Raising a lower bound with T1 and T2 operators, a few at a time: the out-of-plane π electrons of cyclopropenone with its C2–C4 bond stretched to 1.80 Å

Cyclopropenone (C₃H₂O, SMILES O=C1C=C1, with its heavy atoms numbered from the left), with its C2–C4 bond stretched from 1.43 to 1.80 Å. Bond lengths in Å: O–C2 1.17; C2–C3 1.38; C3–C4 1.35. We keep 4 electrons in 4 atom-centred combinations of RHF/6-31G orbitals, and freeze the other 24. They are 1 = p(O), 2 = p(C2), 3 = p(C3), 4 = p(C4).

Let a_p and b_p remove an up and a down electron from orbital p, and E_pq = a_p†a_q + b_p†b_q. Then H = Σ h_pq E_pq + ½ Σ (pq|rs) (E_pq E_rs − δ_qr E_ps) is defined by these rounded integrals, with h_pq = h_qp and (pq|rs) = (qp|rs) = (rs|pq). Any others are set to zero. That can drop small repulsion integrals, apart from their mean field, which we add to h. With that and the rounding, this H is only a model of the active space. Energies are in millihartree.
h11 = −1600, h22 = −1440, h33 = −1215, h44 = −1015, h12 = −170, h13 = 16, h14 = 2, h23 = −120, h24 = −37, h34 = −135
(11|11) = 829, (11|22) = 380, (11|33) = 197, (11|44) = 184, (22|22) = 665, (22|33) = 326, (22|44) = 266, (33|33) = 626, (33|44) = 326, (44|44) = 624
(12|12) = 5, (23|23) = 4, (34|34) = 5
(11|12) = −14, (11|13) = 9, (11|14) = 4, (11|23) = −8, (11|24) = −3, (22|12) = −4, (22|23) = −6, (22|24) = −5, (33|12) = −6, (33|13) = 8, (33|23) = −5, (33|24) = 2, (33|34) = −10, (44|12) = −3, (44|14) = 5, (44|24) = −2, (44|34) = −9

E₀ is the lowest energy of this finite-basis H for 4 electrons with total spin 0. ⟨H⟩ is linear in the moments γ_pq = ⟨E_pq⟩ and Γ(pq|rs) = ⟨E_pq E_rs⟩ − δ_qr γ_ps, the spin-free one- and two-electron reduced density matrices (RDMs). As H is real, we can take the state to be real, with γ_pq = γ_qp and Γ(pq|rs) = Γ(rs|pq) = Γ(qp|sr). Minimizing ⟨H⟩ over all values of the moments that meet a chosen set of necessary conditions is a semidefinite program, and gives a lower bound (the variational 2-RDM method, or bootstrap).

Our operators are the excitations E_pq, the triplet excitations M_pq = √6 b_p†a_q, the singlet pairs S_pq = b_q a_p + b_p a_q, the triplet pairs T_pq = √6 a_q a_p, the hole pairs S† and T†, and c_p = √2 a_p and c†. The square roots only clear fractions. Averaging a state over all directions of its spin leaves γ and Γ unchanged, so we always do so, for trial states too. Then γ and Γ determine the averages of our operators' products, through ⟨a_p†a_q⟩ = γ_pq/2, ⟨a_p†b_r†b_s a_q⟩ = [2Γ(pq|rs) + Γ(ps|rq)]/6 and ⟨a_p†a_r†a_s a_q⟩ = [Γ(pq|rs) − Γ(ps|rq)]/6, and the same with a and b exchanged.

The N-representability conditions that we impose are:
- Sum rules, two for the number of electrons and one for the total spin: Σ γ_pp = 4, Σ_r Γ(pq|rr) = 3γ_pq and Σ_r Γ(pr|rq) = 0.
- The square O†O has ⟨O†O⟩ ≥ 0 for every real combination O of the operators in a chosen basis, so that their moment matrix ⟨A†B⟩ is positive semidefinite. It has a block for each type of operator, and the constant 1 counts as type E. Complete blocks give the P (S, T), Q (S†, T†) and G (E, M) conditions.

For a cubic operator O, the three-body terms cancel in the anticommutator {O†, O} = O†O + OO†, which we take as its square. So ⟨{O†, O}⟩ ≥ 0 is one more condition on the same moments (Erdahl). Cubic operators in the basis get blocks of their own, with entries ⟨{A†, B}⟩. The blocks Ec and Ma hold the products E_pq c_r (spin 1/2) and M_pq a_r (spin 3/2), and if complete they give the T2 condition. Sc and Ta hold S_pq c_r (spin 1/2) and T_pq a_r (spin 3/2), and give T1. Not all are independent, as S_pq c_r + S_qr c_p + S_rp c_q = 0. As in the T2′ condition, block Ec can also take linear operators L′ and L″, through ⟨(O + L′)†(O + L′) + (O + L″)(O + L″)†⟩ ≥ 0.

This H is small enough to diagonalize, so we do that first. To make a trial state, we take the main kets of the exact lowest state, and optimize and round their amplitudes. This trial state, which we don't normalize, gives an upper bound. In its kets, pq creates the singlet pair a_p†b_q† + a_q†b_p†, and pp creates a_p†b_p†.
ψ = 200|11 33⟩ + 188|11 34⟩ + 153|12 33⟩ + 153|12 34⟩ + 134|11 23⟩ + 96|11 24⟩ − 92|13 22⟩ + 80|11 44⟩ − 75|14 22⟩ + 71|12 44⟩ + 58|22 34⟩ + 54|22 33⟩ + 49|11 22⟩ + 27|22 44⟩ − 15|14 33⟩ − 11|14 23⟩ + 5|13 44⟩ − 4|24 33⟩
Its energy is U ≈ −4144.503, and its correlation energy, counted from the determinant of its most occupied natural orbitals, is 41. The orbitals hold 1.44, 0.79, 1.11 and 0.66 electrons. By the gap we mean U minus the lower bound, and by a gain or loss a rise or fall of the lower bound. We also use E₀ to judge our progress and decide when to stop.

We start with every linear and quadratic operator in the basis. The bound is then −4146.543.

At each step we look for single operators or small groups that would rule out the current minimizer, and shortlist them, mainly by cheap estimates that use ψ. We try each candidate by solving again, and keep the one that raises the bound most per operator. Those that we show or work through are picked afterwards: the winner, and a sample that favours large gains and violations. Choices are made before rounding, and ties or very near ties are broken arbitrarily. Gains, losses and computed bounds follow from the rounded gaps, so a very small gain or loss shows as zero. Moments, matrix entries, weights and other diagnostics are each rounded from unrounded values, so they can disagree in the last digits, or show as zero when small. Numbers are computed in floating point unless they are called proved. Proved bounds are rounded outwards, and the windows between them come from the printed numbers, as do percentages. By the minimizer we mean the optimal moments, taken near their analytic centre if they aren't unique.

The dual solution is a certificate: it writes ⟨H⟩ as the bound plus nonnegative terms, such as weighted squares. A term's slack is its value in ψ, so the slacks add up to the gap and show where the bound, or ψ, falls short. In a tight certificate, an operator's square can therefore have a large weight only if the operator nearly annihilates ψ. A certificate's split into squares isn't unique, so squares that we quote in different places can come from different splits. If a square averages to −v at the minimizer, forcing it up to zero should raise the bound by about kv²/2, where k is its stiffness. A new operator often gains more than that, since it allows other squares too. One extra solve gives the stiffness of every square: 1/k = gᵀ(∇²Φ)⁻¹g, where g is the gradient of that average with respect to the independent moments, and Φ = −μ Σ log det is the interior-point solver's barrier, summed over the blocks and scalar inequalities, at the central path's point with μ = gap/200.

Step 1. The gap is 2.040. We try 16 candidates, and show 3.
Terms with most slack, taking at most one from each block: the square of M12 − 0.59 M13 + 0.58 M33 − 0.57 M14 + … with weight 16 has 0.5; the square of E33 + 0.55 E44 + 0.44 E23 − 1.21 + … with weight 75 has 0.39; the square of S12 − 0.79 S22 − 0.58 S11 − 0.4 S34 + … with weight 63 has 0.31.
add | lowest eigenvector of the enlarged matrix | eigenvalue −v | eigenvector's square in ψ | k | kv²/2 | gain
M31a2, M31a4, M41a4 | 0.9 M31a2 − 0.4 M31a4 + 0.3 M41a4 | −0.0038 | 0.012 | 4700 | 0.034 | 0.038
S22c4, S33c4, S44c3 | 0.8 S33c4 − 0.6 S44c3 − 0.2 S22c4 | −0.021 | 0.0044 | 2600 | 0.57 | 0.678
S24c3, S33c4, S44c3 | 0.7 S44c3 − 0.7 S33c4 + 0.3 S24c3 | −0.011 | 0.0075 | 2500 | 0.15 | 0.175
We keep S22c4, S33c4 and S44c3. The new certificate has S22c4 in the square of S33c4 − 0.75 S44c3 − 0.21 S22c4, with weight 40.

Step 2. The gap is 1.362. We try 27 candidates, and show 8.
Slack in each block or other part of the certificate, leaving out any that rounds to zero: E 0.20, M 0.22, S 0.34, S† 0.29, T 0.03, T† 0.03, Sc 0.25.
Terms with most slack: the square of S33c4 − 0.75 S44c3 − 0.21 S22c4 with weight 40 has 0.25; the square of S33 − 0.55 S23 − 0.53 S34 + 0.31 S13 + … with weight 39 has 0.23; the square of S22† − 0.87 S11† + 0.65 S12† − 0.48 S13† + … with weight 26 has 0.16.
The minimizer has γ44 = 0.6583 (0.6554 in ψ) and Γ(33|33) = 0.482 (0.487 in ψ). For A = S33c4, B = S44c3, C = S22c4 and D = S11c2,
⟨{A†, A}⟩ = 8 − 8γ33 − 4γ44 + 4Γ(33|33) + 4Γ(33|44) = 0.3768
⟨{A†, B}⟩ = 4γ34 − 4Γ(33|34) − 4Γ(34|44) = 0.4286, ⟨{B†, B}⟩ = 8 − 4γ33 − 8γ44 + 4Γ(33|44) + 4Γ(44|44) = 0.6173
⟨{A†, C}⟩ = 4Γ(23|23) = 0.2614, ⟨{B†, C}⟩ = −4Γ(23|24) = −0.172, ⟨{C†, C}⟩ = 8 − 8γ22 − 4γ44 + 4Γ(22|22) + 4Γ(22|44) = 1.877
⟨{A†, D}⟩ = 0, ⟨{B†, D}⟩ = 0, ⟨{C†, D}⟩ = −4Γ(12|14) = 0.259, ⟨{D†, D}⟩ = 8 − 8γ11 − 4γ22 + 4Γ(11|11) + 4Γ(11|22) = 0.64
So O = A − 0.75B − 0.2C + 0.09D has ⟨{O†, O}⟩ = −0.0041, against 0.0031 in ψ.
Adding S11c2 would give the enlarged matrix the lowest eigenvalue −0.0030, whose eigenvector's square has stiffness 130000, which suggests a gain of 0.59. It gains 0.192.
Gains from other candidates: S13c2 → 0.052; S13c2 and S24c3 → 0.292; S13c2 and S34c2 → 0.380; S14c2 → 0.165; S22c1 → 0.177; S22c1, S24c3 and S33c1 → 0.424; S34c2 → 0.029.
We keep S11c2, which takes three electrons from p(O) and p(C2).

Step 3. The gap is 1.170. We try 25 candidates, and show 8.
The minimizer has Γ(24|42) = −0.226 (−0.193 in ψ; coefficient 0 in ⟨H⟩). For A = S24c3, B = S44c3, C = S22c4 and D = S14c3,
⟨{A†, A}⟩ = 4 − 2γ22 − 2γ33 − 2γ44 + Γ(22|33) + 2Γ(22|44) + 2Γ(24|42) + Γ(33|44) = 0.6790
⟨{A†, B}⟩ = −4γ24 + 2Γ(24|33) + 4Γ(24|44) = −0.4987, ⟨{B†, B}⟩ = 8 − 4γ33 − 8γ44 + 4Γ(33|44) + 4Γ(44|44) = 0.6172
⟨{A†, C}⟩ = 2γ23 − 2Γ(22|23) + 2Γ(24|43) = 0.7830, ⟨{B†, C}⟩ = −4Γ(23|24) = −0.1684, ⟨{C†, C}⟩ = 8 − 8γ22 − 4γ44 + 4Γ(22|22) + 4Γ(22|44) = 1.876
⟨{A†, D}⟩ = −2γ12 + Γ(12|33) + 2Γ(12|44) + 2Γ(14|42) = −0.2685, ⟨{B†, D}⟩ = −4γ14 + 2Γ(14|33) + 4Γ(14|44) = 0.4115, ⟨{C†, D}⟩ = −2Γ(12|32) = −0.366, ⟨{D†, D}⟩ = 4 − 2γ11 − 2γ33 − 2γ44 + Γ(11|33) + 2Γ(11|44) + 2Γ(14|41) + Γ(33|44) = 0.771
So O = A + 0.9B − 0.4C − 0.3D has ⟨{O†, O}⟩ = −0.0033, against 0.015 in ψ.
Adding S14c3 and S24c3 would give eigenvalue −0.013 and stiffness 2900, so we expect 0.25. They gain 0.245, and separately they gain 0.019 and 0.096.
Other candidates:
add | eigenvector | −v | in ψ | k | kv²/2 | gain
S13c4 | 0.8 S33c4 − 0.6 S44c3 − 0.2 S22c4 + 0.09 S13c4 + … | −0.0012 | 0.0031 | 36000 | 0.026 | 0.047
S22c3, S34c2, S44c2 | 0.7 S33c4 + 0.4 S44c3 − 0.4 S34c2 − 0.3 S22c3 + … | −0.017 | 0.0038 | 1900 | 0.27 | 0.370
S24c3 | 0.8 S33c4 + 0.4 S24c3 − 0.3 S44c3 − 0.3 S22c4 + … | −0.0049 | 0.0095 | 3600 | 0.043 | 0.096
S24c3, S33c1 | 0.7 S24c3 + 0.5 S33c4 − 0.4 S22c4 + 0.2 S11c2 + … | −0.015 | 0.0057 | 2100 | 0.24 | 0.225
S24c3, S33c2 | 0.7 S33c4 + 0.6 S24c3 − 0.3 S22c4 + 0.2 S33c2 + … | −0.012 | 0.0029 | 2700 | 0.19 | 0.205
S34c1 | 0.8 S33c4 − 0.6 S44c3 − 0.2 S22c4 − 0.025 S34c1 + … | −0.00070 | 0.0022 | 63000 | 0.015 | 0.028
S44c2 | 0.7 S33c4 − 0.6 S44c3 − 0.2 S22c4 − 0.05 S44c2 + … | −0.00050 | 0.0026 | 66000 | 0.008 | 0.018
We keep S22c3, S34c2 and S44c2. The new certificate has S34c2 in the square of S33c4 + 0.63 S44c3 − 0.51 S34c2 − 0.41 S22c4 + …, with weight 19.

Step 4. The gap is 0.800. We try 23 candidates.
Slack by part: E 0.14, M 0.20, S 0.14, S† 0.09, T 0.03, T† 0.03, Sc 0.17.
Terms with most slack: the square of S44c3 − 0.5 S34c2 + 0.47 S33c4 − 0.38 S22c3 + … with weight 17 has 0.11; the square of M33 + 0.81 M44 + 0.25 M42 + 0.24 M23 + … with weight 31 has 0.11; the square of S44 − 0.62 S34 + 0.24 S12 + 0.23 S33 + … with weight 64 has 0.09.
As a check, we then solve for each operator not yet in block Sc, with these gains: S11c3 → 0.003; S11c4 → 0.025; S12c3 → 0.061; S12c4 → 0.008; S13c2 → 0.117; S13c4 → 0.063; S14c2 → 0.021; S14c3 → 0.074; S22c1 → 0.045; S23c1 → 0.123; S23c4 → 0.066; S24c1 → 0.102; S24c3 → 0.066; S33c1 → 0.017; S33c2 → 0.271; S34c1 → 0.091; S44c1 → 0.106.
The best of these is also the best of our candidates. We keep S33c2, which takes three electrons from p(C2) and p(C3). To see why S33c2 and S44c2 go together, note that (S33c2)†|11 44⟩ = (S44c2)†|11 33⟩. These kets have amplitudes 80 and 200 in ψ, so they cancel in the adjoint of S33c2 − 0.4 S44c2. Its square averages to 0.64 in ψ, against 1.0 for S33c2 alone. The new certificate has S33c2 in the square of S33c4 − 0.81 S44c3 + 0.79 S33c2 − 0.69 S44c2 + …, with weight 23.

Step 5. The gap is 0.529. We try 23 candidates, and show 10.
Terms with most slack: the square of S44c3 − 0.44 S34c2 − 0.34 S22c3 + 0.27 S44c2 + … with weight 19 has 0.10; the square of M22 + M12 − 0.76 M34 − 0.73 M24 + … with weight 12 has 0.09; the square of E44 + 0.75 E34 − 0.66 E23 − 1.11 + … with weight 32 has 0.09.
The minimizer has Γ(24|42) = −0.211 (−0.193 in ψ; coefficient 0 in ⟨H⟩) and Γ(22|24) = 0.118 (0.123 in ψ; coefficient −10 in ⟨H⟩). For A = S23c4, B = S34c2, C = S22c3 and D = S22c4,
⟨{A†, A}⟩ = 4 − 2γ22 − 2γ33 − 2γ44 + 2Γ(22|33) + Γ(22|44) + 2Γ(23|32) + Γ(33|44) = 1.01184
⟨{A†, B}⟩ = −2 + γ22 + γ33 + γ44 − Γ(22|33) − Γ(23|32) + Γ(24|42) − Γ(33|44) − Γ(34|43) = −1.18971, ⟨{B†, B}⟩ = 4 − 2γ22 − 2γ33 − 2γ44 + Γ(22|33) + Γ(22|44) + 2Γ(33|44) + 2Γ(34|43) = 2.0652
⟨{A†, C}⟩ = 2γ24 − 2Γ(22|24) + 2Γ(23|34) = 0.8196, ⟨{B†, C}⟩ = 2γ24 − 2Γ(22|24) − 2Γ(23|34) − 2Γ(24|33) = −0.5162, ⟨{C†, C}⟩ = 8 − 8γ22 − 4γ33 + 4Γ(22|22) + 4Γ(22|33) = 1.1873
⟨{A†, D}⟩ = −4γ23 + 4Γ(22|23) + 2Γ(23|44) = −0.6561, ⟨{B†, D}⟩ = 2γ23 − 2Γ(22|23) − 2Γ(23|44) − 2Γ(24|43) = −0.1095, ⟨{C†, D}⟩ = −4γ34 + 4Γ(22|34) = −0.8770, ⟨{D†, D}⟩ = 8 − 8γ22 − 4γ44 + 4Γ(22|22) + 4Γ(22|44) = 1.8468
So O = A + 0.52B − 0.28C + 0.26D has ⟨{O†, O}⟩ = −0.00085, against 0.0031 in ψ.
Adding S23c4 would give eigenvalue −0.0024 and stiffness 9900, so we expect 0.029. It gains 0.037.
Other candidates:
add | eigenvector | −v | in ψ | k | kv²/2 | gain
S11c3 | 0.7 S44c3 − 0.5 S34c2 + 0.4 S33c2 + 0.07 S11c3 + … | −0.00034 | 0.0037 | 75000 | 0.004 | 0.006
S13c2 | 0.6 S33c4 + 0.4 S44c2 − 0.4 S22c4 − 0.3 S13c2 + … | −0.0024 | 0.0036 | 10000 | 0.029 | 0.057
S13c4 | 0.7 S44c3 − 0.5 S34c2 − 0.3 S22c3 − 0.3 S13c4 + … | −0.0032 | 0.0026 | 14000 | 0.072 | 0.077
S22c1, S34c1 | 0.6 S22c1 − 0.5 S44c3 + 0.3 S34c2 + 0.3 S22c3 + … | −0.0066 | 0.00027 | 6100 | 0.13 | 0.230
S23c1 | 0.7 S33c2 − 0.4 S44c2 − 0.3 S23c1 − 0.3 S33c4 + … | −0.0037 | 0.0029 | 4600 | 0.031 | 0.065
S23c1, S34c1 | 0.6 S33c2 + 0.5 S44c3 − 0.4 S23c1 − 0.3 S44c2 + … | −0.0066 | 0.0010 | 7600 | 0.17 | 0.220
S24c1 | 0.8 S44c3 − 0.4 S33c4 − 0.3 S24c1 − 0.2 S22c3 + … | −0.0014 | 0.0047 | 11000 | 0.011 | 0.029
S34c1 | 0.7 S44c3 − 0.5 S34c2 − 0.3 S22c3 + 0.1 S34c1 + … | −0.0022 | 0.0020 | 43000 | 0.10 | 0.067
S44c1 | 0.5 S33c2 + 0.5 S44c3 − 0.4 S44c2 − 0.3 S44c1 + … | −0.0055 | 0.0051 | 4900 | 0.074 | 0.102
We keep S22c1 and S34c1. The new certificate has S34c1 in the square of S44c3 − 0.85 S22c1 − 0.41 S34c2 + 0.22 S34c1 + …, with weight 30, and its cross terms with S34c1 supply −5.4 of the coefficient −12 of Γ(12|33) in ⟨H⟩.

Step 6. The gap is 0.299. We try 19 candidates, and show 7.
Slack by part: E 0.102, M 0.099, S 0.024, S† 0.015, T 0.005, T† 0.005, Sc 0.049.
The minimizer has Γ(13|31) = −0.757 (−0.748 in ψ; coefficient 0 in ⟨H⟩) and Γ(11|44) = 0.904 (0.908 in ψ). For A = S13c4, B = S34c1, C = S22c4 and D = S22c3,
⟨{A†, A}⟩ = 4 − 2γ11 − 2γ33 − 2γ44 + 2Γ(11|33) + Γ(11|44) + 2Γ(13|31) + Γ(33|44) = 0.62345
⟨{A†, B}⟩ = −2 + γ11 + γ33 + γ44 − Γ(11|33) − Γ(13|31) + Γ(14|41) − Γ(33|44) − Γ(34|43) = −0.9439, ⟨{B†, B}⟩ = 4 − 2γ11 − 2γ33 − 2γ44 + Γ(11|33) + Γ(11|44) + 2Γ(33|44) + 2Γ(34|43) = 1.9949
⟨{A†, C}⟩ = 4Γ(12|32) = 0.7258, ⟨{B†, C}⟩ = −2Γ(12|32) = −0.3629, ⟨{C†, C}⟩ = 8 − 8γ22 − 4γ44 + 4Γ(22|22) + 4Γ(22|44) = 1.848
⟨{A†, D}⟩ = −2Γ(12|42) = −0.2382, ⟨{B†, D}⟩ = −2Γ(12|42) = −0.238, ⟨{C†, D}⟩ = −4γ34 + 4Γ(22|34) = −0.880, ⟨{D†, D}⟩ = 8 − 8γ22 − 4γ33 + 4Γ(22|22) + 4Γ(22|33) = 1.202
So O = A + 0.44B − 0.26C + 0.1D has ⟨{O†, O}⟩ = −0.0012, against 0.00049 in ψ.
Adding S13c4 would give eigenvalue −0.0022 and stiffness 17000, so we expect 0.041. It gains 0.065.
Other candidates:
add | eigenvector | −v | in ψ | k | kv²/2 | gain
S12c3 | 0.4 S11c2 − 0.4 S33c2 − 0.4 S44c3 − 0.1 S12c3 + … | −0.00070 | 0.00029 | 45000 | 0.011 | 0.020
S12c4 | 0.6 S44c2 − 0.5 S33c2 − 0.4 S11c2 + 0.2 S12c4 + … | −0.0010 | 0.00082 | 12000 | 0.006 | 0.014
S13c2, S23c1 | 0.6 S33c2 − 0.4 S23c1 − 0.4 S44c2 + 0.3 S13c2 + … | −0.0070 | 0.00082 | 3000 | 0.074 | 0.115
S14c3 | 0.7 S14c3 + 0.4 S34c1 + 0.3 S22c4 − 0.3 S33c4 + … | −0.0021 | 0.00063 | 16000 | 0.035 | 0.065
S23c1 | 0.6 S33c2 − 0.4 S23c1 − 0.4 S44c2 + 0.3 S44c3 + … | −0.0045 | 0.00068 | 5400 | 0.055 | 0.087
S44c1 | 0.5 S33c2 − 0.4 S44c2 − 0.4 S34c2 − 0.2 S44c1 + … | −0.0042 | 0.0023 | 5900 | 0.052 | 0.066
We keep S23c1, which takes three electrons from p(O), p(C2) and p(C3). The new certificate has S23c1 in the square of S33c4 − 0.99 S33c2 + 0.94 S44c2 + 0.4 S23c1 − 0.13 S34c1 + …, with weight 15, and its cross terms with S23c1 supply −1.5 of the coefficient −6 of Γ(11|24) in ⟨H⟩.

Step 7. The gap is 0.212. We try 15 candidates, and show 10.
Slack by part: E 0.052, M 0.068, S 0.017, S† 0.030, T 0.005, T† 0.005, Sc 0.035.
Terms with most slack: the square of E22 + 0.55 E12 + 0.53 E44 − 1.85 + … with weight 104 has 0.037; the square of S11† + 0.53 S12† + 0.14 S33† + 0.14 S22† + … with weight 58 has 0.028.
add | eigenvector | −v | in ψ | k | kv²/2 | gain
S11c4 | 0.5 S11c2 − 0.5 S44c2 + 0.4 S22c4 − 0.3 S11c4 + … | −0.0030 | 0.00012 | 9200 | 0.041 | 0.042
S12c4 | 0.6 S44c2 − 0.5 S11c2 − 0.3 S23c1 + 0.3 S12c4 + … | −0.0034 | 0.00028 | 5900 | 0.034 | 0.043
S13c2 | 0.5 S22c1 − 0.4 S23c1 + 0.4 S33c2 + 0.4 S13c2 + … | −0.0019 | 0.00041 | 11000 | 0.020 | 0.028
S13c4 | 0.7 S13c4 − 0.4 S44c3 + 0.2 S34c2 + 0.2 S22c3 + … | −0.0019 | 0.00020 | 20000 | 0.036 | 0.067
S23c4 | 0.7 S23c4 + 0.3 S34c2 + 0.3 S33c2 − 0.3 S23c1 + … | −0.0017 | 0.00012 | 23000 | 0.033 | 0.079
S24c1 | 0.7 S44c3 − 0.4 S24c1 − 0.3 S23c1 + 0.3 S44c2 + … | −0.0023 | 0.00065 | 11000 | 0.029 | 0.043
S24c1, S44c1 | 0.5 S24c1 + 0.5 S11c2 − 0.5 S44c2 − 0.3 S34c2 + … | −0.0053 | 0.00020 | 5100 | 0.072 | 0.088
S24c3 | 0.8 S24c3 + 0.3 S23c1 − 0.3 S22c4 + 0.3 S34c2 + … | −0.0019 | 0.00015 | 26000 | 0.047 | 0.079
S33c1 | 0.5 S22c1 + 0.5 S33c2 + 0.4 S44c3 − 0.2 S33c1 + … | −0.0018 | 0.00043 | 14000 | 0.023 | 0.025
S44c1 | 0.5 S33c2 − 0.4 S34c2 + 0.4 S44c3 − 0.2 S44c1 + … | −0.0018 | 0.00056 | 10000 | 0.016 | 0.020
We keep S23c4, which takes three electrons from p(C2), p(C3) and p(C4). Note that (S23c4)†|11 34⟩ = −0.5 (S34c2)†|11 34⟩. So this ket of ψ is annihilated by the adjoint of S23c4 + 0.5 S34c2. Its square averages to 0.33 in ψ, against 1.0 for S23c4 alone. The new certificate has S23c4 in the square of S23c4 + 0.62 S34c2 − 0.28 S23c1 + 0.24 S22c4 + …, with weight 56.

With 12 operators added, the bound is −4144.636 and the gap is 0.133. We stop here, because little is left to gain in this way.

To judge what completing one block would gain, we can add up kv²/2 over the negative eigenvectors that it would have at the last minimizer:
block | lowest eigenvalue | Σ kv²/2 | gain
Ec | −0.0039 | 0.27 | 0.103
Ma | −0.0049 | 0.13 | 0.093
Sc | −0.0060 | 0.13 | 0.093
Ta | 0 | 0 | 0.000
Completing every cubic block would leave a gap of 0.030.

The sum-of-squares certificate for the conditions that we chose, rounded to rational numbers and verified in exact arithmetic, proves E₀ ≥ −4144.636. These are some of its main squares:
weight | operator | slack
217 | E22 + 0.59 E12 + 0.49 E33 − 1.95 + … | 0.030
88 | S44 − 0.7 S34 + 0.35 S33 − 0.19 S23 + … | 0.015
57 | S33c4 − 0.37 S44c3 − 0.32 S22c1 − 0.25 S34c2 + … | 0.007
56 | S23c4 + 0.62 S34c2 − 0.28 S23c1 + 0.24 S22c4 + … | 0.002
29 | S44c3 − 0.78 S22c1 − 0.35 S22c3 − 0.31 S34c2 + … | 0.008
13 | S33c2 − 0.83 S44c2 − 0.37 S23c1 − 0.35 S34c2 + … | 0.002
The operator S34 − 0.8 S33 takes an electron from the antibonding combination of p(C4) and p(C3), φ4 − 0.8φ3 (where φ_p is orbital p), which holds only 0.05 electrons. So its square averages to only 0.042 in ψ, against 1.0 for S34 alone.
Note that (S33c4)†|11 24⟩ = (S44c3)†|11 23⟩. These kets have amplitudes 96 and 134 in ψ, so they cancel in the adjoint of S33c4 − 0.72 S44c3. Its square averages to 0.088 in ψ, against 0.38 for S33c4 alone.

With the trial state, we have proved −4144.636 ≤ E₀ ≤ −4144.502, a window of 0.134, or 0.33% of ψ's correlation energy. Our earlier diagonalization gave E₀ ≈ −4144.533, so the lower bound is off by 0.103 and the upper by 0.031.